A waveguide of width 3 with two bulges

x | 0 | 3 | 7 | 8 | 10 | 14 | 18 | 24
ceiling | 3 | 4 | 7 | 6 | 3 | 2 | 1 | −2
floor | 0 | 1 | 2 | 0 | −2 | −4 | −5 | −5

Two hard walls run straight between these heights, and level beyond them. Bound the eigenvalues λₙ of −∇² below the continuum.

Bounds are rounded outwards (lower ones down, upper ones up), and all levels with the potential V are rounded down. Gaps and percentages come from the printed numbers.

The continuum's edge is π²/9 = 1.096623. A cross-section of width w costs at least V = π²/w², so the lowest level of −f″ + Vf is a lower bound. Trial states f(x) times the local transverse ground state instead see W = V + (π²(a² + ab + b²)/3 + (a − b)²/4)/w², where a and b are the floor's and ceiling's slopes. So every level of −f″ + Wf is an upper bound (Born–Huang).

x | w | a, b | Ww²
0 to 3 | 3 | 1/3, 1/3 | 10π²/9 = 10.97
3 to 7 | 3 to 5 | 1/4, 3/4 | 61π²/48 + 1/16 = 12.61
7 to 8 | 5 to 6 | −2, −1 | 10π²/3 + 1/4 = 33.15
8 to 10 | 6 to 5 | −1, −3/2 | 31π²/12 + 1/16 = 25.56
10 to 14 | 5 to 6 | −1/2, −1/4 | 55π²/48 + 1/64 = 11.32
14 to 18 | 6 | −1/4, −1/4 | 17π²/16 = 10.49
18 to 24 | 6 to 3 | 0, −1/2 | 13π²/12 + 1/16 = 10.75

At the energy edge − κ², the solution that decays on the left starts with f′/f = κ. By Sturm, a level lies lower exactly if f has a node or ends with f′/f < −κ. In unit steps, integrate with each step's least V at κ = 0.89, and with its largest W at κ = 0.84. The integration carries unrounded values.

to x | w there | least V | f′/f | largest W | f′/f
1 | 3 | 1.097 | 0.890 | 1.218 | 0.898
2 | 3 | 1.097 | 0.890 | 1.218 | 0.908
3 | 3 | 1.097 | 0.890 | 1.218 | 0.909
4 | 7/2 | 0.806 | 0.748 | 1.401 | 0.991
5 | 4 | 0.617 | 0.614 | 1.029 | 0.834
6 | 9/2 | 0.487 | 0.498 | 0.788 | 0.682
7 | 5 | 0.395 | 0.395 | 0.622 | 0.549
8 | 6 | 0.274 | 0.260 | 1.326 | 0.893
9 | 11/2 | 0.274 | 0.182 | 0.845 | 0.725
10 | 5 | 0.326 | 0.172 | 1.022 | 0.780
11 | 21/4 | 0.358 | 0.192 | 0.453 | 0.476
12 | 11/2 | 0.326 | 0.180 | 0.411 | 0.337
13 | 23/4 | 0.299 | 0.147 | 0.374 | 0.239
14 | 6 | 0.274 | 0.101 | 0.343 | 0.153
15 | 6 | 0.274 | 0.064 | 0.291 | 0.043
16 | 6 | 0.274 | 0.031 | 0.291 | −0.058
17 | 6 | 0.274 | 0.001 | 0.291 | −0.171
18 | 6 | 0.274 | −0.030 | 0.291 | −0.334
19 | 11/2 | 0.274 | −0.062 | 0.356 | −0.558
20 | 5 | 0.326 | −0.044 | 0.430 | −1.157
21 | 9/2 | 0.395 | 0.046 | 0.531 | node
22 | 4 | 0.487 | 0.209 | 0.672 | –
23 | 7/2 | 0.617 | 0.414 | 0.878 | –
24 | 3 | 0.806 | 0.623 | 1.195 | –

The first ends above −0.89 with no node, so no level is below 0.3045. The second has a node, so λ₁ ≤ 0.3911. These and finer steps give these levels, where with V only the first is a bound:

step | levels with V | with W
1 | 0.3222, 0.4154, 0.5443, 0.7164, 0.8820, 1.0463 | 0.3811, 0.5846, 0.8145, 1.0118
1/4 | 0.3304, 0.4350, 0.5670, 0.7450, 0.9166, 1.0754 | 0.3726, 0.5630, 0.7812, 0.9413, 1.0577
1/32 | 0.3329, 0.4412, 0.5743, 0.7538, 0.9274, 1.0833 | 0.3704, 0.5569, 0.7715, 0.9219, 1.0455

Cutting off a lead 1.5 widths down with a Robin wall of coefficient κ leaves a tail that costs at least its threshold minus κ². So λₙ is at least the smaller of that and the cut region's n-th level, which finite elements bound by Lehmann–Goerisch. The same functions, with tails that decay at the rate κ, give upper bounds. Binding is the edge minus the upper bound.

n | κ | lower | upper | binding/edge | gap/binding
1 | 0.8538 | 0.367406 | 0.367407 | 66.5% | 0.00014%
2 | 0.7479 | 0.537070 | 0.537071 | 51.0% | 0.00018%
3 | 0.6088 | 0.725858 | 0.725864 | 33.8% | 0.0016%
4 | 0.5374 | 0.807734 | 0.807741 | 26.3% | 0.0024%
5 | 0.3649 | 0.963408 | 0.963411 | 12.1% | 0.0023%

Neumann cuts at x = 0 and 24 leave level 6 at or above 1.150, so exactly five levels lie below the edge. Of the binding energies of the first five, in steps of 1/32, V gives 105%, 117%, 141%, 119% and 127%, and W gives 100%, 96%, 88%, 60% and 38%. The stepped V also has one spurious level.